Landau levels with both Rashba and Dresselhaus coupling

An electron in the continuum plane has H = ½π² + 0.2(σ_xπ_y − σ_yπ_x) + 0.3(σ_xπ_x − σ_yπ_y) − 0.1σ_z, with π = p + ½(−y, x) for a field B = 1, Pauli matrices σ and ħ = m = e = 1. With n the Landau index, the parity (−1)ⁿσ_z is conserved. Enclose E, the third Landau level of parity +1.

Bounds, including intermediate ones, are rounded outwards (lower ones down, upper ones up). Relative gaps and percentages come from the printed numbers.

The state (n, σ_z) has energy (n + ½) − 0.1σ_z. The Rashba term joins (n, ↑) to (n + 1, ↓), with the squared element 2·1·0.2²(n + 1) = 0.08(n + 1). The Dresselhaus term joins (n, ↓) to (n + 1, ↑), with 0.18(n + 1). The sector is a chain with energies aᵢ and bonds bᵢ from i to i + 1:
i | n, spin | aᵢ | bᵢ²
0 | 0, ↑ | 0.4 | 0.08
1 | 1, ↓ | 1.6 | 0.36
2 | 2, ↑ | 2.4 | 0.24
3 | 3, ↓ | 3.6 | 0.72
4 | 4, ↑ | 4.4 | 0.4
5 | 5, ↓ | 5.6 | 1.08
6 | 6, ↑ | 6.4 | 0.56
7 | 7, ↓ | 7.6 | 1.44
8 | 8, ↑ | 8.4 | 0.72
9 | 9, ↓ | 9.6 | 1.8

Cutting the chain gives upper bounds. For lower bounds, Cauchy–Schwarz trades each bond b of the tail for shifts −w and −b²/w of its two sites. If the tail then stays above ε, there are at most as many levels below ε as negative pivots dᵢ = aᵢ − ε − bᵢ²/dᵢ₊₁.

Keep 4 sites, with w alternating between 0.41 and 0.15 from b₃ on. Site 4 becomes 4.4 − 0.15 − 0.72/0.41 ≥ 2.493, and site 5 becomes 5.6 − 0.41 − 0.4/0.15 ≥ 2.523. Every two sites these rise by 1.1 and 0.93. At ε = 2.484:
  d₃ = 1.116 − 0.41 ≈ 0.706
  d₂ = −0.084 − 0.24/0.706 ≈ −0.42394
  d₁ = −0.884 + 0.36/0.42394 ≈ −0.0348
  d₀ = −2.084 + 0.08/0.0348 ≈ 0.21
With two negative pivots, E ≥ 2.484. The plain cut at ε = 2.560 has
  d₃ = 1.04
  d₂ = −0.16 − 0.24/1.04 ≈ −0.39077
  d₁ = −0.96 + 0.36/0.39077 ≈ −0.03874
  d₀ = −2.16 + 0.08/0.03874 ≈ −0.095
With three negative pivots, E ≤ 2.560.

Keep 8 sites, with w alternating between 0.25 and 0.11 from b₇ on. Site 8 becomes 8.4 − 0.11 − 1.44/0.25 ≥ 2.5300000, and site 9 becomes 9.6 − 0.25 − 0.72/0.11 ≥ 2.8045454. Every two sites these rise by 0.56 and 0.55. At ε = 2.4858280:
  d₇ = 5.114172 − 0.25 ≈ 4.864172
  d₆ = 3.914172 − 0.56/4.864172 ≈ 3.79904449
  d₅ = 3.114172 − 1.08/3.79904449 ≈ 2.829889991
  d₄ = 1.914172 − 0.4/2.829889991 ≈ 1.7728237493
  d₃ = 1.114172 − 0.72/1.7728237493 ≈ 0.7080402566
  d₂ = −0.085828 − 0.24/0.7080402566 ≈ −0.4247917775
  d₁ = −0.885828 + 0.36/0.4247917775 ≈ −0.038353969
  d₀ = −2.085828 + 0.08/0.038353969 ≈ 0.0000057
With two negative pivots, E ≥ 2.4858280. The plain cut at ε = 2.4858292 has
  d₇ = 5.1141708
  d₆ = 3.9141708 − 0.56/5.11417 ≈ 3.8046711
  d₅ = 3.1141708 − 1.08/3.8046711 ≈ 2.83030921
  d₄ = 1.9141708 − 0.4/2.83030921 ≈ 1.772843485
  d₃ = 1.1141708 − 0.72/1.772843485 ≈ 0.708043578
  d₂ = −0.0858292 − 0.24/0.708043578 ≈ −0.424791387
  d₁ = −0.8858292 + 0.36/0.424791387 ≈ −0.03835439
  d₀ = −2.0858292 + 0.08/0.03835439 ≈ −0.000018
With three negative pivots, E ≤ 2.4858292.

In exact arithmetic, with gaps relative to the cyclotron energy 1:
sites | first w | lower | upper | relative gap | seconds
3 | 0.36 | 2.47 | 2.73 | 0.26 | 0.04
4 | 0.41 | 2.484 | 2.560 | 0.076 | 0.03
5 | 0.15 | 2.4853 | 2.4926 | 0.0073 | 0.03
6 | 0.29 | 2.48581 | 2.48650 | 6.9e-4 | 0.04
8 | 0.25 | 2.4858280 | 2.4858292 | 1.2e-6 | 0.03
10 | 0.24 | 2.48582803463 | 2.48582803534 | 7.1e-10 | 0.03

The eigenstate's weights on sites 0 to 7 are about 0.00438, 0.23815, 0.47511, 0.22745, 0.05211, 0.00260, 1.9e-4 and 4.6e-6 (uncertified). They give ⟨σ_z⟩ ≈ 0.064. Second-order perturbation theory from site 2 gives 2.4 + 0.36/0.8 − 0.24/1.2 ≈ 2.650, which is above the best upper bound by 16% of 1.

The first three levels of each parity:
parity | level | lower | upper
+1 | 1 | 0.32679 | 0.32680
+1 | 2 | 1.31524 | 1.31525
+1 | 3 | 2.48582 | 2.48583
−1 | 1 | 0.40366 | 0.40367
−1 | 2 | 1.43334 | 1.43335
−1 | 3 | 2.26195 | 2.26196
The ground level has parity +1, and the first gap lies between 0.07686 and 0.07688, against 0.2 without spin–orbit coupling.